Stretching zero-point energy of methyl cyanoformate

Consider the 8 bonds of methyl cyanoformate (SMILES COC(=O)C#N), with the dihedral O–C–O–C near 0°, leaving out all other motion: 1 is C–N (1.158 Å, a = 2.15 Å⁻¹); 2 is C–C (1.474 Å, a = 1.9 Å⁻¹); 3 is C–O (1.201 Å, a = 2.25 Å⁻¹); 4 is C–O (1.330 Å, a = 2.24 Å⁻¹); 5 is C–O (1.435 Å, a = 1.97 Å⁻¹); 6 is C–H (1.096 Å, a = 1.91 Å⁻¹); 7 and 8 are C–H (1.100 Å, a = 1.94 Å⁻¹). With Δrᵢ a bond's extension and aᵢ its Morse parameter, let xᵢ = aᵢΔrᵢ ∈ ℝ, pᵢ = −i∂/∂xᵢ and yᵢ = 1 − exp(−xᵢ). Wilson's kinetic matrix and B3LYP/def2-SVP force constants, rounded and without couplings under 0.4%, give symmetric matrices g and f. In cm⁻¹, H = p·gp + y·fy, with

p·gp = 12.06p₁² + 10.14p₂² + 12.45p₃² + 12.34p₄² + 9.542p₅² + 66.15p₆² + 68.24(p₇² + p₈²) − 11.46p₁p₂ − 6.547p₂p₃ − 4.164p₂p₄ − 8.441p₃p₄ − 4.108p₄p₅ − 2.879p₅p₆ − 3.743(p₅p₇ + p₅p₈) − 3.671(p₆p₇ + p₆p₈) − 3.429p₇p₈,
y·fy = 109200y₁² + 34890y₂² + 70130y₃² + 36240y₄² + 32650y₅² + 38100y₆² + 35810(y₇² + y₈²) − 726.4y₁y₃ + 10880y₂y₃ + 7636y₂y₄ − 363.6y₂y₅ + 12070y₃y₄ − 1389y₃y₅ + 3601y₄y₅ − 735.6(y₄y₇ + y₄y₈) + 1489y₅y₆ + 2184(y₅y₇ + y₅y₈) + 339.8y₇y₈.

Bound its lowest eigenvalue E. All claims are about this model, not about experiment.

Bounds, including any figure marked "at least", are rounded outwards (lower ones down, upper ones up); within lower bounds, ε and d·η/2 are rounded up, and the bonds' energies down. The percentages below come from the printed numbers.

Uncoupled, each bond would be a Morse oscillator with energy √(gᵢᵢfᵢᵢ) − gᵢᵢ/4, in all 1144.570 + 592.263 + 931.296 + 665.646 + 555.778 + 1571.012 + 2·1546.166 = 8552.897. Since |2gᵢⱼpᵢpⱼ| ≤ ε(gᵢᵢpᵢ² + gⱼⱼpⱼ²) for ε = |gᵢⱼ|/√(gᵢᵢgⱼⱼ), and likewise for f, paying for the cross terms leaves the shares (0.481, 0.002, 0.367, 0.282, 0.604, 0.886, 0.872, 0.872) of the gᵢᵢ and (0.995, 0.776, 0.75, 0.697, 0.84, 0.978, 0.952, 0.952) of the fᵢᵢ. So E ≥ 792.45 + 23.42 + 489.08 + 295.6 + 396.13 + 1463.14 + 2·1409.41 = 6278.64, and with one quantum in bond 2 the next level is at least 6325.47.

Completing a square with any vector field F(x) gives p·gp ≥ div F − F·g⁻¹F. Take F = N(y − η) for a matrix N with diagonal d, so that div F = Σdᵢ(1 − yᵢ), and put η = f⁻¹d/2. What remains is a quadratic form, and

E ≥ tr N − d·η/2 whenever f − Nᵀg⁻¹N ⪰ 0.

For N = diag(754.5, 226.5, 595.6, 384.2, 422.8, 1517, 1489.6, 1489.6) that matrix has the pivots 39000, 20300, 20100, 12200, 8580, 2880, 1960, 9.14, and E ≥ 6879.8 − 50.25. The choice N = √(gf) makes the matrix vanish. Its trace is half the sum of the harmonic frequencies 806.5, 1077.2, 1294.9, 1882.7, 2391.6, 3057.0, 3158.0, 3207.6, which before their rounding is at least 8437.66. It has d = (1126.84, 520.86, 901.56, 628.62, 548.38, 1586.90, 1562.26, 1562.26) and η = (0.00518, 0.00585, 0.00544, 0.00728, 0.00623, 0.0207, 0.0216, 0.0216), whose unrounded values give d·η/2 ≤ 61.06.

From above, take the product of exp(−bᵢ(1 − mᵢ)xᵢ + bᵢyᵢ), with b = (95.16, 58.66, 75.05, 54.19, 58.5, 24, 22.91, 22.91) and means ⟨y⟩ = m = (0.00527, 0.00685, 0.00556, 0.0077, 0.00636, 0.0207, 0.0216, 0.0216). Its energy is 4246.83 (kinetic) + 4246.44 (variances) + 62.18 (m·fm). Ritz's method multiplies it by polynomials in y. Each distance below is to the best opposite bound, 8376.60 or 8377.7, relative to the anharmonic correction 61.06.

method | bound | distance | time
N diagonal | ≥ 6829.55 | 2540% | 50 ms
N on bonds that meet (30 entries) | ≥ 8313.3 | 105% | 30 ms
N full (64 entries) | ≥ 8376.60 | 1.8% | 30 ms
degree 0 (1 function) | ≤ 8555.5 | 293% | 50 ms
degree 2 (45 functions) | ≤ 8398.9 | 37% | 60 ms
degree 4 (495 functions) | ≤ 8380.3 | 6.1% | 100 ms
degree 6 (3003 functions) | ≤ 8377.7 | 1.8% | 300 ms

Temple's inequality cannot start, since 6325.47 is 2050 below the trial energy. So 8376.60 ≤ E ≤ 8377.7 for methyl cyanoformate, and the uncoupled value is too high by at least 170.

Forcing some entries of N to zero, and maximizing its trace again, shows what the 5 kinds of pair with the largest |NᵢⱼNⱼᵢ| are worth; the loss is the fall in the lower bound. Couplings are relative to the geometric mean of the diagonal, and the correlation of the y's is the Ritz state's.

pairs | bonds | in g | in f | correlation | loss
(1,2) | C–N, C–C | −0.518 | 0 | −0.272 | 440
(3,4) | C–O, C–O | −0.341 | 0.120 | −0.228 | 190
(2,3) | C–C, C–O | −0.291 | 0.110 | −0.207 | 150
(2,4) | C–C, C–O | −0.186 | 0.107 | −0.167 | 78
(4,5) | C–O, C–O | −0.189 | 0.052 | −0.127 | 63

For other masses, recalculate the full N, and the Ritz value at degree 6 with b and m adapted to the new g. A deuteron on bond 6 makes g₆₆ = 35.66 and 7961.2 ≤ E ≤ 7962.3. A deuteron on bond 7 makes g₇₇ = 36.79 and 7967.5 ≤ E ≤ 7968.6. In this model deuterium therefore prefers bond 6 (C–H), by at least 5.2 cm⁻¹.

Gaps and ratios use the printed bounds unless stated. Intermediate decimals and uncertified values are each rounded from full precision. The final lower bound is that of the full N, kept to eight decimals.